The mixture A₄B₂ in a one-dimensional trap, with contact forces

Four bosons A of mass 4 and two bosons B of mass 1 move in ℝ, each with p²/2m + ½mx² (ħ = ω = 1). A pair at distance r has V = −δ(r) for AA, V = −δ(r) for AB and V = 0.5δ(r) for BB. E is the ground-state energy.

Bounds, including those on the pairs' levels, are rounded outwards (lower ones down, upper ones up). The gap and percentages come from the printed numbers.

The total mass is 16 + 2 = 18. Post's identity makes H − 1/2 a sum of pair terms ½wp² + ½kr² + V, with k = mm′/18 and w = (m + m′)²/(18mm′). For gδ(r) the lowest level is η√(wk), where 2Γ(¾ − η/2)/Γ(¼ − η/2) = −γ and γ = g/(w³k)^¼.
pair | number | k | w | √(wk) | γ | η | level ≥
AA | 6 | 8/9 | 2/9 | 0.44444 | −3.18198 | −5.03820 | −2.2392
AB | 8 | 2/9 | 25/72 | 0.27778 | −3.219938 | −5.16025 | −1.4335
BB | 1 | 1/18 | 2/9 | 0.1111 | 3.182 | 1.2028 | 0.1336
So E ≥ 0.5 − 6 × 2.2392 − 8 × 1.4335 + 0.1336 = −24.2696.

The internal kinetic energy of A₄ and B₂ can be reshared, since any normalized mix of pᵢ − P/N, pⱼ − P′/N′ and two species' relative momentum is conjugate to r, with P and P′ their total momenta. A share s from N bosons of total mass M gives like pairs w = 4s/M, and n unlike pairs √w = Σ√(s(N − 1)²/Mn) + √((M + M′)²/18MM′n). A gives 0.894 (was 8/9) to AA and 0.106 (was 1/9) to AB; B gives 0.997 (was 8/9) to AB and 0.003 (was 1/9) to BB (50 ms to optimize).
pair | w, rounded down | √(wk) | γ | η | level ≥
AA | 0.894 × 1/4 ≥ 0.22350 | 0.44572 | −3.168327 | −4.99464 | −2.2263
AB | [√(0.106 × 9/128) + √(0.997 × 1/16) + √(9/128)]² ≥ 0.36134 | 0.28337 | −3.125116 | −4.85801 | −1.3767
BB | 0.003 × 2 ≥ 0.0060000 | 0.01826 | 47.77 | 1.4766 | 0.0269
Now E ≥ 0.5 − 6 × 2.2263 − 8 × 1.3767 + 0.0269 = −23.8445.

From above take exp(−½Σar²), with a = 11.4 for AA, 2.64 for AB and 0.00804 for BB. A pair has ⟨r²⟩ = (1/2)R and ⟨δ⟩ = 1/√(πR), where R is its resistance in a network of conductances a. Modes within A have stiffness 4 × 11.4 + 2 × 2.64 = 50.88 and within B have stiffness 4 × 2.64 + 2 × 0.00804 = 10.57608. Energies are rounded up.
pair | R | (1/4)a(1/m + 1/m′) | (1/4)kR | ⟨V⟩ | all such pairs
AA | 2/50.88 ≈ 0.039308 | 1.4250 | 0.0088 | −2.8456 | −8.4708
AB | (3/4)/50.88 + (1/2)/10.57608 + 1/21.12 ≈ 0.109366 | 0.8250 | 0.0061 | −1.7060 | −6.9992
BB | 2/10.57608 ≈ 0.18911 | 0.0041 | 0.0027 | 0.6487 | 0.6555
With the centre of mass, E ≤ −14.3145.

So −23.8445 ≤ E ≤ −14.3145. The gap 9.5300 is 30% of the trial state's Σ|⟨V⟩| = 31.4, and resharing closed 4% of Post's. Gaussians of the unrounded widths overshoot the reshared levels by totals of 4.8658 for AA, 4.0223 for AB and 0.6324 for BB, leaving 0.0095 for the trial state's extra kinetic energy and rounding. Attraction wins, as E is below the free 3. Without the trap this state has internal energy −14.918 or less, so some of the atoms bind by themselves.

Changing only AB gives:
V for AB | A's share to AB | Post | reshared | upper
δ(r) | 0.001 | −10.124 | −8.891 | −2.764
−0.5δ(r) | 0.019 | −15.499 | −14.760 | −8.794
−2δ(r) | 0.316 | −58.869 | −53.249 | −32.545